Lowest level of a quantum-well structure with 250 meV barriers

In this cross-section the outer rectangles reach to infinity. The inner columns are 6, 3 and 3 nm wide, and the inner rows, from the top, 5 and 5 nm high.

  1    2   [3]  [4]   5
 [6]  [7]  [8]   9   10
 11  [12] [13] [14]  15
 16  [17]  18   19   20

Brackets mark the well material, with V = 0 and effective mass m = 0.067. Elsewhere V = 250 meV and m = 0.092. Bound the lowest level E of −∇·c∇ + V in the plane, where c = (38.1/m) meV·nm², and its binding energy below the continuum of the quantum wells. Then bound the probabilities of some well-occupied rectangles.

Bounds, including those on the binding energy and probabilities, are rounded outwards (lower ones down, upper ones up). Gaps, binding energies and the probabilities' ranges come from the printed bounds.

In meV and nm, c = 568.7 in the well and 414.1 outside. Motion along any one column or row costs at least that line's one-dimensional lowest level ε.

line | well widths | ε ≥
column 1, 6, 11, 16 | 5 nm | 75.8
column 2, 7, 12, 17 | unbounded | 0
column 3, 8, 13, 18 | unbounded | 0
column 4, 9, 14, 19 | unbounded and 5 nm | 0
column 5, 10, 15, 20 | no well | 250
row 1, 2, 3, 4, 5 | 6 nm | 61
row 6, 7, 8, 9, 10 | unbounded | 0
row 11, 12, 13, 14, 15 | 12 nm | 23.2
row 16, 17, 18, 19, 20 | 6 nm | 61

The outermost lines put the continuum's edge between 61.067 and 61.068. With ε as the potential along the other axis, and the smaller c throughout, the adiabatic bound is E ≥ 16.5 by columns and 25.8 by rows. Hard walls around a 9×10 nm rectangle give E ≤ 568.7×181π²/8100 ≤ 125.5, too high to show binding.

Hersch's method gives each shared border its own number p, and adds p∫ψ² over that border to the energy on one side and −p∫ψ² on the other, which changes nothing in total. Each rectangle then separates into intervals with these Robin coefficients at their ends (c∂ψ/∂n + pψ = 0), and E is at least the lowest rectangle's level. The table gives each interval's two coefficients and its ground state, with rounded constants and coordinates measured within the rectangle, and adds up the exact levels, each rounded down.

rectangle | x ends: ground state | y ends: ground state | level ≥
1 | (open, −15): exp(0.0362x) | (−290, open): exp(−0.700y) | 250 − 0.6 − 203.1 = 46.3
2 | (15, −155): cosh(0.381x + 0.095) | (−240, open): exp(−0.580y) | 250 − 60.1 − 139.1 = 50.8
3 | (155, 35): cos(0.308x − 0.73) | (−70, open): exp(−0.123y) | 53.7 − 8.7 = 45.0
4 | (−35, 290): sin(0.283(3−x) + 0.51) | (−5, open): exp(−0.00879y) | 45.6 − 0.1 = 45.5
5 | (−290, open): exp(−0.700x) | (0, open): 1 | 250 − 203.1 = 46.9
6 | (open, −100): exp(0.176x) | (160, 290): sin(0.337(5−y) + 0.58) | −17.6 + 64.4 = 46.8
7 | (100, 30): cos(0.178x − 0.78) | (0, 240): cos(0.219y) | 18.0 + 27.1 = 45.1
8 | (−30, 260): sin(0.279(3−x) + 0.55) | (−40, 70): sin(0.0417(5−y) + 0.33) | 44.1 + 0.9 = 45.0
9 | (−260, 240): cosh(0.629(3−x) + 1.6) | (−120, 5): cosh(0.314(5−y) + 0.038) | 250 − 163.9 − 40.9 = 45.2
10 | (−240, open): exp(−0.580x) | (−155, 0): cosh(0.390(5−y)) | 250 − 139.1 − 63.0 = 47.9
11 | (open, −240): exp(0.580x) | (20, −160): cosh(0.398y + 0.12) | 250 − 139.1 − 65.6 = 45.3
12 | (240, 55): sin(0.240x + 0.52) | (80, 0): cos(0.150(5−y)) | 32.6 + 12.8 = 45.4
13 | (−55, 135): sin(0.145(3−x) + 0.55) | (185, 40): cos(0.243y − 0.93) | 11.9 + 33.4 = 45.3
14 | (−135, 325): sinh(0.135(3−x) + 0.24) | (290, 120): sin(0.319y + 0.56) | −10.4 + 57.9 = 47.5
15 | (−325, open): exp(−0.785x) | (200, 155): cos(0.352y − 0.94) | 250 − 255.1 + 51.2 = 46.1
16 | (open, −290): exp(0.700x) | (open, −20): exp(0.0483y) | 250 − 203.1 − 1.0 = 45.9
17 | (290, 215): sin(0.315x + 0.55) | (open, −80): exp(0.141y) | 56.5 − 11.3 = 45.2
18 | (−215, 80): cosh(0.539(3−x) + 0.38) | (open, −185): exp(0.447y) | 250 − 120.3 − 82.7 = 47.0
19 | (−80, 210): sin(0.0713(3−x) + 0.14) | (open, −290): exp(0.700y) | 250 + 2.1 − 203.1 = 49.0
20 | (−210, open): exp(−0.507x) | (open, −200): exp(0.483y) | 250 − 106.5 − 96.6 = 46.9

Hence E ≥ 45.0, set by rectangles 3 and 8. Subdividing tightens this. Each row below uses the optimal p on its grid for the lower bound, and Rayleigh–Ritz with piecewise biquadratic functions for the upper one. Those end in exponential tails.

parts per inner side | per open side | numbers p | lower | upper | gap/binding | time
1 | 1 | 31 | 45.59 | 54.76 | 68% | 6 ms
2 | 2 | 142 | 47.12 | 48.17 | 7.8% | 30 ms
4 | 4 | 604 | 47.49 | 47.67 | 1.3% | 80 ms
8 | 8 | 2488 | 47.611 | 47.656 | 0.34% | 0.5 s
16 | 17 | 10676 | 47.643 | 47.655 | 0.089% | 2.4 s

It binds by 13.412 to 13.425 meV (the table divides by the first), where the adiabatic bound allows 35.3 and the certificate 16.1.

Add a potential ±v where the ground state has probability P. As a trial state it gives E(±v) ≤ E ± vP, so with E ≤ 47.655, Hersch's lower bounds on E(+v) and E(−v) confine P.

place | v | E(+v) ≥ | E(−v) ≥ | proved range of P | best trial state
12 | 5 | 49.029 | 46.122 | 27.4% to 30.7% | 29.1%
7 | 5 | 48.716 | 46.428 | 21.2% to 24.6% | 22.9%
17 | 2 | 47.849 | 47.351 | 9.7% to 15.2% | 12.4%
13 | 5 | 48.141 | 47.054 | 9.7% to 12.1% | 10.9%
the barrier | 5 | 47.914 | 47.301 | 5.1% to 7.1% | 6.1%